A particle in a wavy disc with the harmonics 1, 3 and 4

A hard wall follows (ρ cos t, ρ sin t), with ρ = 1 + 0.15 cos t − 0.05 cos 3t + 0.05 cos 4t. Bound the lowest eigenvalue λ of the continuum −∇² inside.

Bounds, including those on the sums u and v, are rounded outwards (lower ones down, upper ones up). Percentages come from the printed bounds.

The area is 1.01375π, so Faber–Krahn gives λ ≥ 5.704. In polar coordinates, these two sums solve −∇²ψ = k²ψ exactly, for k = 2.36 and 2.45:

u = J₀(2.36r) + 0.36 J₁(2.36r) cos θ + 0.03 J₂(2.36r) cos 2θ − 0.35 J₃(2.36r) cos 3θ + 0.99 J₄(2.36r) cos 4θ
v = J₀(2.45r) + 0.42 J₁(2.45r) cos θ + 0.09 J₂(2.45r) cos 2θ − 0.43 J₃(2.45r) cos 3θ + 0.89 J₄(2.45r) cos 4θ

Along the part of the wall that symmetry doesn't repeat, with each term rounded to four decimals and left out if that gives zero:

t | r | u on the wall | v on the wall
0° | 1.150 | −0.1486 + 0.1574 + 0.0141 − 0.0898 + 0.0956 = 0.0287 | −0.1922 + 0.1696 + 0.0431 − 0.1187 + 0.0968 = −0.0014
15° | 1.135 | −0.1324 + 0.1559 + 0.0121 − 0.0618 + 0.0458 = 0.0196 | −0.1766 + 0.1689 + 0.0371 − 0.0818 + 0.0464 = −0.0060
30° | 1.105 | −0.1004 + 0.1461 + 0.0069 − 0.0420 = 0.0106 | −0.1455 + 0.1598 + 0.0212 − 0.0426 = −0.0071
45° | 1.091 | −0.0853 + 0.1215 + 0.0571 − 0.0806 = 0.0127 | −0.1309 + 0.1335 + 0.0758 − 0.0819 = −0.0035
60° | 1.100 | −0.0949 + 0.0849 − 0.0069 + 0.0821 − 0.0414 = 0.0238 | −0.1402 + 0.0931 − 0.0211 + 0.1088 − 0.0420 = −0.0014
75° | 1.099 | −0.0940 + 0.0440 − 0.0119 + 0.0580 + 0.0413 = 0.0374 | −0.1393 + 0.0482 − 0.0365 + 0.0768 + 0.0419 = −0.0089
90° | 1.050 | −0.0374 − 0.0133 + 0.0709 = 0.0202 | −0.0838 − 0.0410 + 0.0722 = −0.0526
105° | 0.951 | 0.0861 − 0.0512 − 0.0105 − 0.0421 + 0.0253 = 0.0076 | 0.0397 − 0.0581 − 0.0327 − 0.0563 + 0.0258 = −0.0816
120° | 0.850 | 0.2204 − 0.1037 − 0.0053 − 0.0455 − 0.0170 = 0.0489 | 0.1766 − 0.1197 − 0.0167 − 0.0612 − 0.0175 = −0.0385
135° | 0.809 | 0.2770 − 0.1479 − 0.0284 − 0.0284 = 0.0723 | 0.2348 − 0.1716 − 0.0383 − 0.0292 = −0.0043
150° | 0.845 | 0.2271 − 0.1799 + 0.0053 − 0.0167 = 0.0358 | 0.1834 − 0.2078 + 0.0166 − 0.0171 = −0.0249
165° | 0.915 | 0.1324 − 0.1952 + 0.0101 + 0.0385 + 0.0221 = 0.0079 | 0.0867 − 0.2229 + 0.0314 + 0.0516 + 0.0227 = −0.0305
180° | 0.950 | 0.0871 − 0.1979 + 0.0121 + 0.0594 + 0.0504 = 0.0111 | 0.0408 − 0.2246 + 0.0377 + 0.0795 + 0.0515 = −0.0151

A fine grid with a bound on the second derivative proves u ≥ 0.0055 and v ≤ −0.0012 on the whole wall. As v(0) = 1, a nodal domain of v lies inside, so λ ≤ 2.45² = 6.0025. If u were negative somewhere inside, that nodal domain would have the level 2.36², and so by Faber–Krahn an area of at least 1.038π. The area 1.01375π is too small. So u is positive, and by Barta λ ≥ 2.36² = 5.5696, which falls short of the first bound. Linear programs for the coefficients, which must leave a margin for the gaps in the grid, give:

highest order | lower | upper | gap/upper | time
0 | 4.37 | 8.85 | 51% | 0.2 s
1 | 5.04 | 6.43 | 22% | 0.4 s
2 | 5.10 | 6.41 | 20% | 0.4 s
4 | 5.63 | 5.98 | 5.9% | 0.5 s
7 | 5.72 | 5.90 | 3.1% | 0.7 s
11 | 5.789 | 5.833 | 0.75% | 1.1 s
17 | 5.805 | 5.817 | 0.21% | 1.7 s

The best lower bound, 5.805, beats Faber–Krahn by 1.8%.